Ising model on the lattice of A15 chains, with J₁, J₂ and J₃

The infinite lattice of A15 chains has sites (0,2,−1), (2,−1,0), (2,1,0), (0,2,1), (−1,0,2), (1,0,2), repeated with periods (4,0,0), (0,4,0) and (0,0,4), with metric R² = x² + y² + z². Each site has a spin σ = ±1, and H = Σ J σᵢσⱼ, counting each pair once, with couplings labelled by symmetry class.

class | R² | example | pairs per site
1 | 4 | (2,−1,0) to (2,1,0) | 1
2 | 6 | (2,1,0) to (0,2,1) | 4
3 | 14 | (−2,1,0) to (1,0,2) | 8

Bound the ground-state energy per site, E₀, for (J₁, J₂, J₃) = (−3, −2, 1), (−3, 2, −1), (3, −1, 1) and (4, 1, 3).

With spatial averages C = ⟨σᵢσⱼ⟩, the energy per site is E = J₁C₁ + 4J₂C₂ + 8J₃C₃. An inequality that holds in every state of a small cluster can be averaged over all the cluster's symmetry images. That makes it a linear constraint on these moments in any configuration, periodic or not. Below, a, b, c, … are the values on a cluster's sites, in order, and brackets give the classes of their pairs. Each step adds a constraint that the last optimum violates, and minimizes E again. The steps were picked from a wider search, with the final certificate known.

For (−3, −2, 1), E = −3C₁ − 8C₂ + 8C₃. Term by term, E ≥ −19 at the moments (C₁, C₂, C₃) = (1, 1, −1).
On the triangle a (−2,1,0), b (0,2,1), c (1,0,2) [ab, bc in class 2; ac in 3], ⟨(a−b+c)²⟩ = 3 − 4C₂ + 2C₃ ≥ 1, as the sum is odd, so L₁ = 1 − 2C₂ + C₃ ≥ 0. It was −2 at the last optimum; now linear programming gives E ≥ −11 at (1, 0, −1).
On the triangle a (2,−1,0), b (2,1,0), c (0,2,1) [ab in 1; bc in 2; ac in 3], (a−b+c)² ≥ 1 gives L₂ = 1 − C₁ − C₂ + C₃ ≥ 0. It was −1; now E ≥ −8 at (0, 0, −1).
On (0,2,−1), (−2,−1,0), (1,0,2) [all pairs in class 3], (a+b+c)² ≥ 1 gives L₃ = 1 + 3C₃ ≥ 0. It was −2; now E ≥ −19/3 at (1/3, 1/3, −1/3).
The certificate is E + 19/3 = (5/2)L₁ + 3L₂ + (5/6)L₃, in which no term is negative. From above, a search of periodic cells suggests σ = +1 only where y + z ≡ 1, 3 mod 8 (12-site cell). Per cell 4 of 12, 16 of 48 and 64 of 96 pairs are antiparallel, which matches the optimum, so E₀ = −19/3.
Relative to the ordering energy (a uniformly random configuration’s energy minus this one’s), 19/3, the gap went 200%, 74%, 26%, 0, and dropping one constraint reopens it to 53% (L₁), 32% (L₂) or 26% (L₃). For general couplings the multipliers are (J₁ − 4J₂)/2 on L₁, −J₁ on L₂ and (J₁ + 4J₂ + 16J₃)/6 on L₃. Varying J₃ alone, the proof holds for J₃ ≥ 11/16. Below 11/16 the structure is beaten by σ = +1 everywhere, with moments (1, 1, 1).

For (−3, 2, −1), E = −3C₁ + 8C₂ − 8C₃. With L₁ to L₃, E ≥ −19 at (1, −1, 1).
On (−2,−1,0), (0,2,1), (1,0,2) [bc in 2; ab, ac in 3], (b+c−a)² ≥ 1 gives L₄ = 1 + C₂ − 2C₃ ≥ 0. It was −2; now E ≥ −11 at (1, −1, 0).
On the sites of L₂, (b+c−a)² ≥ 1 gives L₅ = 1 − C₁ + C₂ − C₃ ≥ 0. It was −1; now E ≥ −8 at (0, −1, 0).
On (2,1,0), (0,2,1), (1,0,2) [all pairs in class 2], (a+b+c)² ≥ 1 gives L₆ = 1 + 3C₂ ≥ 0. It was −2; now E ≥ −19/3 at (1/3, −1/3, 1/3).
The certificate is E + 19/3 = (5/2)L₄ + 3L₅ + (5/6)L₆. Take σ = +1 only where 2x + y + z ≡ 1, 3 mod 8 (12-site cell). Per cell 4 of 12, 32 of 48 and 32 of 96 pairs are antiparallel, which matches the optimum, so E₀ = −19/3.
Relative to the ordering energy, 19/3, the gap went 200%, 74%, 26%, 0, and dropping one constraint reopens it to 53% (L₄), 32% (L₅) or 26% (L₆). For general couplings the multipliers are (J₁ − 8J₃)/2 on L₄, −J₁ on L₅ and (J₁ + 8J₂ + 8J₃)/6 on L₆. Varying J₂ alone, the proof holds for J₂ ≥ 11/8. Below 11/8 the structure is beaten by σ = +1 everywhere, with moments (1, 1, 1).

For (3, −1, 1), E = 3C₁ − 4C₂ + 8C₃. With L₁ to L₆, E ≥ −7 at (−1, 1/3, −1/3).
On (2,−1,0), (2,1,0), (−1,0,2) [ab in 1; ac, bc in 3], (a+b+c)² ≥ 1 gives L₇ = 1 + C₁ + 2C₃ ≥ 0. It was −2/3; now E ≥ −5 at (−1, 1/2, 0).
The certificate is E + 5 = 2L₁ + 3L₇. Take σ = −1 only where 2x + 3y + z ≡ 0, 5, 7 mod 8 (12-site cell). Per cell 8 of 12, 16 of 48 and 64 of 96 pairs are antiparallel, and the moments are (−1/3, 1/3, −1/3), so E₀ = −5.
Relative to the ordering energy, 5, the gap went 40%, 0, and dropping one constraint reopens it to 53% (L₁) or 40% (L₇). The simpler choice of σ = −1 only where x − y + z ≡ 3 mod 4 (6-site cell) has moments (−1, 0, 0), so the certificate's nonzero term is L₁ = 1, and it lies 2·1 = 2 above the lower bound.

For (4, 1, 3), E = 4C₁ + 4C₂ + 24C₃. With L₁ to L₇, E ≥ −32/3 at (−1/3, −1/3, −1/3).
On a (0,2,−1), b (2,−1,0), c (2,1,0), d (0,2,1), e (−1,0,2) [ad, bc in 1; ac, cd, de in 2; ab, ae, bd, be, ce in 3], ⟨(a+b+c+d+e)²⟩ = 5 + 4C₁ + 6C₂ + 10C₃ ≥ 1, so L₈ = 2 + 2C₁ + 3C₂ + 5C₃ ≥ 0. It was −4/3; now E ≥ −80/9 at (−1/3, 1/9, −1/3).
On a (−1,0,−2), b (1,0,−2), c (0,2,−1), d (−2,−1,0), e (−2,1,0), f (2,1,0), g (0,−2,1), k (0,2,1), l (1,0,2), add these lines, whose means follow the arrows:
  6de + 5ck + 3ab → 14C₁
  4(bc + ce + ek) + 3(ad + kl) + 2(ac + dg) + ae − (bf + cf + fk + gl) − 3fl → 16C₂
  6(bd + cd + dk) + 5be + 4(bk + dl + el) + 3(ag + bg + cl) + 2(af + ak + fg) + eg → 51C₃
  2bl + gk − 3ef → 0, in a further class 4, with R² = 16
  cg − df → 0, in a further class 5, with R² = 20
Over 2⁹ states the least sum is −19, so L₉ = 19 + 14C₁ + 16C₂ + 51C₃ ≥ 0. It was −8/9; now E ≥ −26/3 at (−1/3, 1/6, −1/3).
The certificate is E + 26/3 = (41/12)L₃ + (1/2)L₇ + (1/4)L₉. Take σ = −1 only at (0,2,−5), (3,0,−2), (2,−5,0), (2,1,0), (2,5,0), (2,7,0), (0,2,1), (0,6,1), (1,0,2), (3,0,2), (0,−2,3), (3,0,6), with periods (4,0,0), (0,4,4), (0,8,−8) (24-site cell). Per cell 16 of 24, 40 of 96 and 128 of 192 pairs are antiparallel, which matches the optimum, so E₀ = −26/3.
Relative to the ordering energy, 26/3, the gap went 23%, 2.6%, 0, and dropping one constraint reopens it to 20% (L₃), 1.1% (L₇) or 2.6% (L₉). As C₁ = −1/3 − (2/3)L₃ + L₇, any configuration within ε of E₀ has −1/3 − (8/41)ε ≤ C₁ ≤ −1/3 + 2ε.

The searches whose results were kept took 1 s.